Two qubits with antisymmetric exchange, and two modes with anisotropic and bond coupling

With Pauli matrices X, Y, Z and untruncated oscillators a and b, in units of a's quantum,
H = 0.5(Z₁ + Z₂) − 0.5(X₁Z₂ − Z₁X₂) + a†a + 1.5b†b + [(0.5(X₁ + X₂) + 0.25i(Y₁ + Y₂))a† + h.c.] + 0.2(X₁Z₂ − Z₁X₂)(b + b†).
Bound the ground energy E from below, by sums of squares and by constraints on the ground state's moments.

Bounds are rounded outwards (lower ones down, upper ones up). Gaps and percentages come from the printed numbers, unless stated otherwise.

H is real. A Ritz state with up to 10 quanta gives E ≤ −1.90914040, which is S ≈ 0.495 below the uncoupled level at −1.414. Dropping the squares A†A with A = 0.5(X₁ + X₂) + 0.25i(Y₁ + Y₂) + a and 1.5A†A with A = (2/15)(X₁Z₂ − Z₁X₂) + b leaves −407/600 + 0.75(Z₁ + Z₂) − 0.5(X₁X₂ + X₁Z₂ − Z₁X₂) − (43/600)Y₁Y₂, so E ≥ −2.5152, a gap of 1.2 S.

Any other squares A†A may be dropped too, if what remains acts on the qubits alone. Letting A combine a, a†, b, b† and qubit operators of the same symmetry gives −1.9533, closing 93% of that gap. Further terms in A, the best pair first, with the runners-up in brackets:
Z₁a and Z₁a†: −1.9316, 96% closed (in their place, the pair with Z₂a would reach about −1.9316 and that with X₁X₂a −1.9329).
Z₂a and Z₂a†: −1.9191, 98% closed (in their place, the pair with Z₁Z₂a would reach about −1.9192 and that with iY₁Z₂a −1.9230).
iX₁Y₂a and iX₁Y₂a†: −1.9136, 99% closed (in their place, the pair with iY₁X₂a would reach about −1.9136 and that with X₁X₂b −1.9137).
iY₁X₂a and iY₁X₂a†: −1.9105, 99.8% closed (in their place, the pair with Y₁Y₂b would reach about −1.9106 and that with iY₁X₂b −1.9107).

Pruned and rounded, such a certificate is H = R + Σ Qᵢⱼvᵢ†vⱼ, with Q positive semidefinite and given by its lower triangle:
v = (X₁, iY₁, X₂, iY₂, iX₁Y₂, X₁Z₂, iY₁X₂, Z₁X₂, a, a†, b),
Q = [0.36; −0.196, 0.185; 0.325, −0.196, 0.36; −0.196, 0.183, −0.196, 0.185; 0.1, −0.064, 0.117, −0.064, 0.041; 0.071, −0.08, 0.049, −0.08, 0.015, 0.075; −0.117, 0.064, −0.1, 0.064, −0.03, −0.026, 0.041; 0.049, −0.08, 0.071, −0.08, 0.026, 0.005, −0.015, 0.075; 0.263, 0.05, 0.263, 0.05, 0.077, −0.082, −0.077, −0.082, 0.776; 0.237, −0.2, 0.237, −0.2, 0.077, 0.082, −0.077, 0.082, 0, 0.224; 0, 0, 0, 0, 0, 0.2, 0, −0.2, 0, 0, 1.5].
Expanding reproduces H's terms with oscillators, for example:
X₁a: 0.263 + 0.237 = 0.5
iY₁a: −0.05 − 0.2 = −0.25
X₂a: 0.263 + 0.237 = 0.5
iY₂a: −0.05 − 0.2 = −0.25
X₁Z₂b: 0.2
Z₁X₂b: −0.2
a†a: 0.776 + 0.224 = 1
b†b: 1.5
iX₁Y₂a: −0.077 + 0.077 = 0
X₁Z₂a: −0.082 + 0.082 = 0
What remains is R = −1.546 + 0.158(X₁ − X₂) − 0.034(Z₁ + Z₂) − 0.33X₁X₂ − 0.266(X₁Z₂ − Z₁X₂) − 0.376Y₁Y₂ − 0.26Z₁Z₂, whose lowest eigenvalue gives E ≥ −1.996. This short version closes 86% of the first gap.

Allowing every A that is linear in the oscillators is the same as minimizing ⟨H⟩ over moments of degree 2 with all ⟨A†A⟩ ≥ 0, and gives −1.90959. An eigenstate also has ⟨[H, O]⟩ = 0, which that optimum violates. Of the most violated cases, these four gain most, with shares from unrounded bounds:
[H, X₁a] = −0.5 + 0.25Z₁ − 0.5X₁X₂ − 0.25iX₁Y₂ − X₁a + iY₁a + iY₁X₂a − 0.5(Z₁a² − Z₁a†a) − 0.4i(Y₁X₂ab + Y₁X₂b†a) has the mean 0.0037. Imposed alone, it closes 1.4% of what is left.
[H, X₂a] = −0.5 + 0.25Z₂ − 0.5X₁X₂ − 0.25iY₁X₂ − X₂a + iY₂a − iX₁Y₂a − 0.5(Z₂a² − Z₂a†a) + 0.4i(X₁Y₂ab + X₁Y₂b†a) has the mean 0.0037. Imposed alone, it closes 1.4% of what is left.
[H, iZ₁Y₂a] = 0.25Z₁ − 0.25iX₁Y₂ + 0.5(Y₁Y₂ − Z₁Z₂) − Z₂a + Z₁X₂a − iZ₁Y₂a + 0.4(Z₂ab + Z₂b†a) + 0.5i(X₁Y₂a² − X₁Y₂a†a) + Y₁Y₂a² + Y₁Y₂a†a − Z₁Z₂a² − Z₁Z₂a†a has the mean 0.0037. Imposed alone, it closes under 1% of what is left.
[H, iY₁Z₂a] = 0.25Z₂ − 0.25iY₁X₂ + 0.5(Y₁Y₂ − Z₁Z₂) + Z₁a + X₁Z₂a − iY₁Z₂a − 0.4(Z₁ab + Z₁b†a) + 0.5i(Y₁X₂a² − Y₁X₂a†a) + Y₁Y₂a² + Y₁Y₂a†a − Z₁Z₂a² − Z₁Z₂a†a has the mean 0.0037. Imposed alone, it closes under 1% of what is left.
A ground state has ⟨O†[H, O]⟩ ≥ 0 as well, since O cannot lower its energy. The cases that limit the fourth moments are
O = a²: ⟨X₁a†²a + X₂a†²a + 0.5i(Y₁a†²a + Y₂a†²a) + 2a†²a²⟩ ≤ 0.
O = ab: ⟨0.5(X₁a†b†b + X₂a†b†b) + 0.25i(Y₁a†b†b + Y₂a†b†b) + 0.2(X₁Z₂a†b†a − Z₁X₂a†b†a) + 2.5a†b†ab⟩ ≤ 0.
O = b²: ⟨0.4(X₁Z₂b†²b − Z₁X₂b†²b) + 3b†²b²⟩ ≤ 0.

In the table O runs over the products whose commutator fits the degree, and ⟨Oᵢ†[H, Oⱼ]⟩ is a positive matrix.
constraints | moments | lower bound | gap/S | time
degree 2: squares | 125 | −1.90959 | 9.1e-4 | 30 ms
and [H, O] | 125 | −1.90940 | 5.2e-4 | 40 ms
and O†[H, O] | 125 | −1.90940 | 5.2e-4 | 90 ms
degree 4: squares alone | 571 | −1.90959 | 9.1e-4 | 0.8 s
and O†[H, O] for O = a², ab, b² | 571 | −1.909192 | 1.0e-4 | 0.7 s
and [H, O] | 571 | −1.909160 | 4.0e-5 | 1 s
and O†[H, O] | 571 | −1.90914041* | 2.0e-8 | 4 s
*Proved, but the solver was too inaccurate to tell whether these constraints give more.
Squares of degree 4 alone gain nothing, as their quartic terms cannot cancel. The solver's residuals are bounded with the ground state's ‖aᵏψ‖ ≤ 1.5ᵏ and ‖bᵏψ‖ ≤ (4/15)ᵏ, which follow from taking those powers for O. Maximizing ⟨H⟩ under the last row's constraints gives E ≤ −1.9091402 with no trial state.

With ⟨H⟩ held below the Ritz bound, the sixth row encloses these moments of the equal mixture of ground states:
moment | first row's optimum (uncertified) | proved
⟨Z₁⟩ | −0.595 | [−0.5957, −0.5955]
⟨Z₂⟩ | −0.595 | [−0.5957, −0.5955]
⟨X₁Z₂⟩ | 0.522 | [0.5223, 0.5224]
⟨Z₁X₂⟩ | −0.522 | [−0.5224, −0.5223]
⟨X₁a⟩ | −0.412 | [−0.4107, −0.4105]
⟨iY₁a⟩ | 0.183 | [0.1830, 0.1831]
⟨X₂a⟩ | −0.412 | [−0.4107, −0.4105]
⟨iY₂a⟩ | 0.183 | [0.1830, 0.1831]
⟨X₁Z₂b⟩ | −0.115 | [−0.1154, −0.1153]